Moment hierarchy for the spin-1/2 Heisenberg model on a modulated body-centred cubic lattice, J = (1, 0.6, 0.3, 0.2)

Spins 1/2 sit on an infinite body-centred cubic lattice with a periodic pattern of couplings. Its 3D cell has three sites (A, B1, B2), and B1(0,−1,0) is B1 shifted by (0,−1,0) cells. Each cell's twelve bonds form four symmetry classes:
class 1, J₁ = 1: A–B1, A–B1(0,−1,0), A–B1(0,−1,−1), A–B2, A–B2(0,0,−1), A–B2(0,−1,−1) (making sheets)
class 2, J₂ = 0.6: B1–B2(−1,0,0), B1–B2(−1,1,0), B1–B2(−1,0,−1) (making sheets)
class 3, J₃ = 0.3: A–A(1,0,0) (making chains)
class 4, J₄ = 0.2: B1–B1(1,0,0), B2–B2(1,0,0) (making chains)
H = Σ J Sᵢ·Sⱼ counts each bond once, with ħ = 1. Bound the ground-state energy per site, e.

Bounds and proved ranges are rounded outwards (lower ends down, upper ends up), and a tiny safety margin can shift even round values. Gaps and percentages come from the printed numbers.

Let c₁, c₂, c₃, c₄ be the means of ⟨S·S⟩ over each class. Then e = 2c₁ + 0.6 c₂ + 0.1 c₃ + (2/15)c₄. Squares give a first bound. Their four-spin terms cancel by S×S = iS, and an unbonded pair is given its extreme S·S.
Let S be A's spin, and L₁ the sum over B1, B1(0,−1,0), B1(0,−1,−1), B2, B2(0,0,−1), B2(0,−1,−1) and L₃ the sum over A(1,0,0), A(−1,0,0). For U = −4.2 S − 0.5 L₁ − 0.1 L₃ + iS×(L₁ + 0.2 L₃) and V = 2.1 + S·(L₁ + 0.2 L₃),
  0 ≤ U†·U + V² = 17.64 + 14.8 S·L₁ + 3.28 S·L₃ + L₁² + 0.4 L₁·L₃ + 0.04 L₃².
On average S·L₁ = 6c₁, S·L₃ = 2c₃, L₁² ≤ 12, L₁·L₃ ≤ 3 and L₃² ≤ 2, so 88.8 c₁ + 6.56 c₃ ≥ −30.92.
Let S be B1's spin, and L₁ the sum over A, A(0,1,0), A(0,1,1), L₂ the sum over B2(−1,0,0), B2(−1,1,0), B2(−1,0,−1) and L₄ the sum over B1(1,0,0), B1(−1,0,0). For U = −4.2 S − 0.5 L₁ − 0.5 L₂ − 0.2 L₄ + iS×(L₁ + L₂ + 0.3 L₄) and V = 2.1 + S·(L₁ + L₂ + 0.3 L₄),
  0 ≤ U†·U + V² = 17.64 + 14.8 S·L₁ + 14.8 S·L₂ + 5.25 S·L₄ + L₁² + 2L₁·L₂ + 0.65 L₁·L₄ + L₂² + 0.65 L₂·L₄ + 0.1075 L₄².
On average S·L₁ = 3c₁, S·L₂ = 3c₂, S·L₄ = 2c₄, L₁² ≤ 3.75, L₁·L₂ ≤ 2.25, L₁·L₄ ≤ 1.5, L₂² ≤ 3.75, L₂·L₄ ≤ 1.5 and L₄² ≤ 2, so 44.4 c₁ + 44.4 c₂ + 10.5 c₄ ≥ −31.805.
Multiplying by 0.01577 and 1/74 and adding gives e ≥ −0.91741 + R, with the remainder R = −0.00038 c₁ − 0.00346 c₃ − 0.00856 c₄ (rounded away from zero). Since c₁ ≤ 1/4, c₃ ≤ 1/4 and c₄ ≤ 1/4, R ≥ −0.0031. So e ≥ −0.9206.

Any state bounds e from above. These repeat a unit along the given cell vectors, perhaps with commuting or disjoint gates on top, so that interval arithmetic can evaluate them on the infinite lattice.
optimized unit | repeated by | e ≤
six unentangled spins | (2,0,0) (0,1,0) (0,0,1) | −0.7083
six spins with 24 commuting gates exp(−iθSᶻSᶻ), one a bond, in local axes | (2,0,0) (0,1,0) (0,0,1) | −0.8213
two 12-site clusters | (2,1,0) (2,−1,0) (0,1,2) | −0.7752
two 12-site clusters joined by six 4-site gates | (2,1,0) (2,−1,0) (0,1,2) | −0.8046

The matrix ⟨P†Q⟩ over any list of operators is positive semidefinite in every state. A ground state averaged over symmetries keeps its energy, so entries can be equated under translations and 12 point operations, and many vanish or coincide by spin symmetries and time reversal. Optimizing over the remaining entries, or moments, is a semidefinite program, whose dual certificate is verified in interval arithmetic. Lists are centred on A and B1, with 1 included, and reach is the sum of an operator's sites' distances from the centre, in bonds. For example, with A, B1, A(1,0,0) as sites 0 to 2, the matrix's real part, summed over components, includes
P \ Q | S₀ | S₁ | S₂ | iS₀×S₁ | iS₀×S₂
S₀ | 3/4 | c₁ | c₃ | −c₁ | −c₃
S₁ | c₁ | 3/4 | ⟨S₁·S₂⟩ | c₁ | 0
S₂ | c₃ | ⟨S₁·S₂⟩ | 3/4 | 0 | c₃
iS₀×S₁ | −c₁ | c₁ | 0 | 3/8 − (1/2)c₁ | (1/2)⟨S₁·S₂⟩
iS₀×S₂ | −c₃ | 0 | c₃ | (1/2)⟨S₁·S₂⟩ | 3/8 − (1/2)c₃

rung | operators added (how many at each centre) | moments | e ≥ | relative gap to −0.8213 | uncertified c₁, c₂, c₃, c₄ | seconds
1 | Sᵢ to reach 1 (9+9) | 14 | −2.1251 | 159% | −0.750, −0.750, −0.750, −0.750 | <0.1
2 | Sᵢ to reach 2 (35+35) | 56 | −2.1251 | 159% | −0.750, −0.750, −0.750, −0.750 | <0.1
3 | Sᵢ·Sⱼ on bonds to reach 3 (64+64) | 258 | −1.3195 | 61% | −0.469, −0.459, −0.445, −0.459 | 0.2
4 | Sᵢ×Sⱼ on bonds to reach 1 (8+8) | 258 | −0.9139 | 11% | −0.335, −0.307, −0.246, −0.261 | 0.2
5 | rank-2 SᵢSⱼ on bonds to reach 1 (8+8) | 258 | −0.9139 | 11% | −0.335, −0.307, −0.246, −0.261 | 0.2
6 | products of spins two steps apart to reach 2 (162+162) | 1310 | −0.8755 | 6.6% | −0.321, −0.300, −0.216, −0.241 | 2
7 | three-spin products to reach 2 (112+112) | 1310 | −0.8754 | 6.6% | −0.321, −0.300, −0.217, −0.242 | 3
8 | Sᵢ to reach 3 (91+91); Sᵢ×Sⱼ on bonds to reach 3 (64+64); rank-2 SᵢSⱼ on bonds to reach 3 (64+64); three-spin products to reach 3 (336+336) | 4481 | −0.8563 | 4.3% | −0.314, −0.290, −0.218, −0.238 | 53
Rank 2 is the symmetric traceless part of the tensor product, and pairs two steps apart get all three products. Three-spin products live on connected triples, as Sᵢ(Sⱼ·Sₖ) and Sᵢ·(Sⱼ×Sₖ). The levels of a six-arm star require 6c₁ ≥ −2, but rungs 1, 2, 3, 4 and 5 have −4.500, −4.500, −2.814, −2.010 and −2.010. Rung 6 has −1.926.

Starting from rung 7's −0.8754, each group of operators is either dropped or extended by one shell, and the extensions' gains were used to choose rung 8:
operators | e ≥ if dropped | next reach (how many) | moments | e ≥ if extended
Sᵢ | −0.8754 | 3 (91+91) | 2443 | −0.8613
Sᵢ·Sⱼ on bonds | −0.8755 | 5 (216+216) | 2883 | −0.8749
Sᵢ×Sⱼ on bonds | −0.8754 | 3 (64+64) | 2377 | −0.8623
rank-2 SᵢSⱼ on bonds | −0.8754 | 3 (64+64) | 2377 | −0.8754
products of spins two steps apart | −0.9052 | not run | – | –
three-spin products | −0.8755 | 3 (336+336) | 2377 | −0.8627
Dropping products of spins two steps apart costs most, 0.0298 or 55% of that rung's gap. Of the extensions that were run, that of Sᵢ gains most, 0.0141 or 26% of that rung's gap. Adding Sᵢ·Sⱼ on bonds gained 0.8056 at first, but only 0.0001 of that is lost by dropping them now.

Rung 8 raises the −0.9206 worked out above to −0.8563, with a separate certificate that isn't printed. So −0.8563 ≤ e ≤ −0.8213, which is 0.1130 to 0.1480 below the unentangled state's −0.7083. Quantum Monte Carlo on 1080 sites at temperature 1/40 gives an uncertified −0.8362 ± 0.0002, 57% of the way from the lower bound to the upper. Minimizing and maximizing a mean under rung 7 and e ≤ −0.8213 bounds it too.
symmetry-averaged mean | rung 8, uncertified | best trial state | proved range
c₁ | −0.314 | −0.302 | −0.332 to −0.272
c₂ | −0.290 | −0.275 | −0.357 to −0.188
c₃ | −0.218 | −0.223 | not run
c₄ | −0.238 | −0.233 | −0.360 to −0.067
S·S on A–B1(1,0,0) (2 steps) | 0.219 | not run | ≥ 0.113
S·S on A–A(0,1,0) (2 steps) | 0.216 | not run | ≥ 0.095
S·S on A–B1(0,0,1) (3 steps) | −0.218 | not run | −0.367 to 0.033
S·S on A–A(1,1,0) (3 steps) | −0.201 | not run | not run
S·S on A–B1(−1,0,1) (4 steps) | 0.214 | not run | not run

At other values of the spin S, rung 7 and a state with commuting gates, its repeating unit and angles chosen afresh for each row, give these bounds, beside the rung's uncertified means, all divided by S²:
S | e/S² ≥ | e/S² ≤ | relative gap | c₁ | c₂ | c₃ | c₄ | S·S on A–B1(1,0,0)
1 | −3.1477 | −3.0508 | 3.2% | −1.13 | −1.09 | −0.94 | −0.99 | 0.95
3/2 | −3.0357 | −2.9764 | 2.0% | −1.09 | −1.06 | −0.96 | −0.99 | 0.96
2 | −2.9820 | −2.9399 | 1.4% | −1.06 | −1.04 | −0.97 | −0.99 | 0.97
5/2 | −2.9506 | −2.9182 | 1.1% | −1.05 | −1.03 | −0.98 | −1.00 | 0.98
3 | −2.9301 | −2.9039 | 0.90% | −1.04 | −1.03 | −0.98 | −1.00 | 0.98